Gap of an XYZ ferromagnet at its factorizing field on the stack of honeycomb layers

Spins ½ sit on the stack of honeycomb layers (each site has 3 in-plane bonds and 2 interlayer bonds). H sums a term h over the bonds: P + (1/2)Q on in-plane bonds and P + Q on interlayer bonds, where P projects on |↑↑⟩ − 2|↓↓⟩ and Q on the singlet. Bound the least nonzero level Δ in the limit of large tori.

All bounds are rounded outwards (lower ones down, upper ones up). The percentage width comes from the printed bounds.

In Pauli matrices, h = 3/8 − (13/40)XX′ + (3/40)YY′ + (1/8)ZZ′ − (3/20)(Z + Z′) on in-plane bonds and h = 1/2 − (9/20)XX′ − (1/20)YY′ − (3/20)(Z + Z′) on interlayer bonds. The two uniform products of |↑⟩ ± (√2/2)|↓⟩ have zero energy, and overlap by 1/3 per site.

Upper bounds. Call one ground state's spin 0 and the orthogonal spin 1. Then h on in-plane bonds gives 01 the energy 13/20 and 11 the energy 1/5, with amplitude 3/20 for 01 ↔ 10 and −√2/5 for 01 ↔ 11; h on interlayer bonds gives 01 the energy 9/10 and 11 the energy 1/5, with amplitude −1/10 for 01 ↔ 10 and −√2/5 for 01 ↔ 11. Waves of a few flips become orthogonal to both ground states on large tori. One flip spread evenly over all sites costs 3 × 4/5 + 2 × 4/5 = 4. The normalized uniform waves of one flip, two on in-plane bonds and two on interlayer bonds have the matrix [[4,−2√3/5,−2√2/5], [−2√3/5,32/5,0], [−2√2/5,0,59/10]], whose lowest level gives Δ ≤ 3.68. The best one-flip Bloch wave found gives Δ ≤ 3.11. Bloch waves of all configurations within 1, 2 moves of one flip (7, 41 per cell, 0.05 s) give 3.00, 2.99, and 95.8% of the best one's weight is on single flips. Allowing up to 4 moves gains nothing in the first 3 digits.

Lower bounds come from H² ≥ γH. In H², products of disjoint bonds are ≥ 0, and adjacent ones obey {h,h′} ≥ −c(h + h′), with c set by the worse parity sector of three spins:
in-plane then in-plane, on ↓↑↑, ↑↓↑, ↑↑↓, ↓↓↓: h + h′ = [[9,−5,0,−8], [−5,10,−5,0], [0,−5,9,−8], [−8,0,−8,32]]/20, {h,h′} = [[40,−45,89,−168], [−45,50,−45,80], [89,−45,40,−168], [−168,80,−168,512]]/400, c = 49/180
in-plane then interlayer, on ↑↑↑, ↓↓↑, ↓↑↓, ↑↓↓: h + h′ = [[8,−8,0,−8], [−8,26,−10,0], [0,−10,15,−5], [−8,0,−5,21]]/20, {h,h′} = [[16,−56,60,−36], [−56,160,−105,57], [60,−105,50,−65], [−36,57,−65,80]]/200, c = 0.2919 ≤ 0.292
interlayer then interlayer, on ↑↑↑, ↓↓↑, ↓↑↓, ↑↓↓: h + h′ = [[4,−4,0,−4], [−4,13,−5,0], [0,−5,10,−5], [−4,0,−5,13]]/10, {h,h′} = [[8,−28,40,−28], [−28,80,−65,41], [40,−65,50,−65], [−28,41,−65,80]]/100, c = 3/10
Also (1/2)h ≤ h² ≤ h on in-plane bonds and h² = h on interlayer bonds. So the weakest bonds, the in-plane ones, are left with γ = 1/2 − 4 × 49/180 − 4 × 0.292 ≈ −1.8, which proves nothing.

Knabe's argument squares the star of bonds at each site, which counts each adjacent pair once and each h² twice. The star of 5 has gap ≥ 0.592. Then each bond is left with γ = 0.592 + 0.592 − 1, and Δ ≥ 0.184.
The squares of bonds have gap 9/10. Square each instead, correct the count of h², and pay c for the adjacent pairs left over. Then the weakest bonds, the in-plane ones, are left with γ = 2 × 0.9 − 1 − 4 × 49/180 ≈ −0.29, which proves nothing.

A semidefinite program instead splits H² − γH, sharing out its nearby products and each P and Q among clusters so that every cluster's operator is ≥ 0:
clusters added | shapes so far | unknown weights | Δ ≥ | seconds
three connected sites | 3 | 8 | fails (≈ −1.4) | 0.02
a site with its neighbours and all their mutual bonds | 4 | 15 | 0.424 | 0.08
loops of 4 and 6 sites | 6 | 27 | 1.31 | 0.1
all connected sets of 4 | 16 | 90 | 1.31 | 0.2
all connected sets of 5 | 46 | 449 | 1.49 | 1
two loops with a common bond, up to 7 sites | 48 | 477 | 2.15 | 1
Without the products of disjoint bonds, the last row would give 0.424.

So 2.15 ≤ Δ ≤ 2.99, a width of 28% of the upper bound.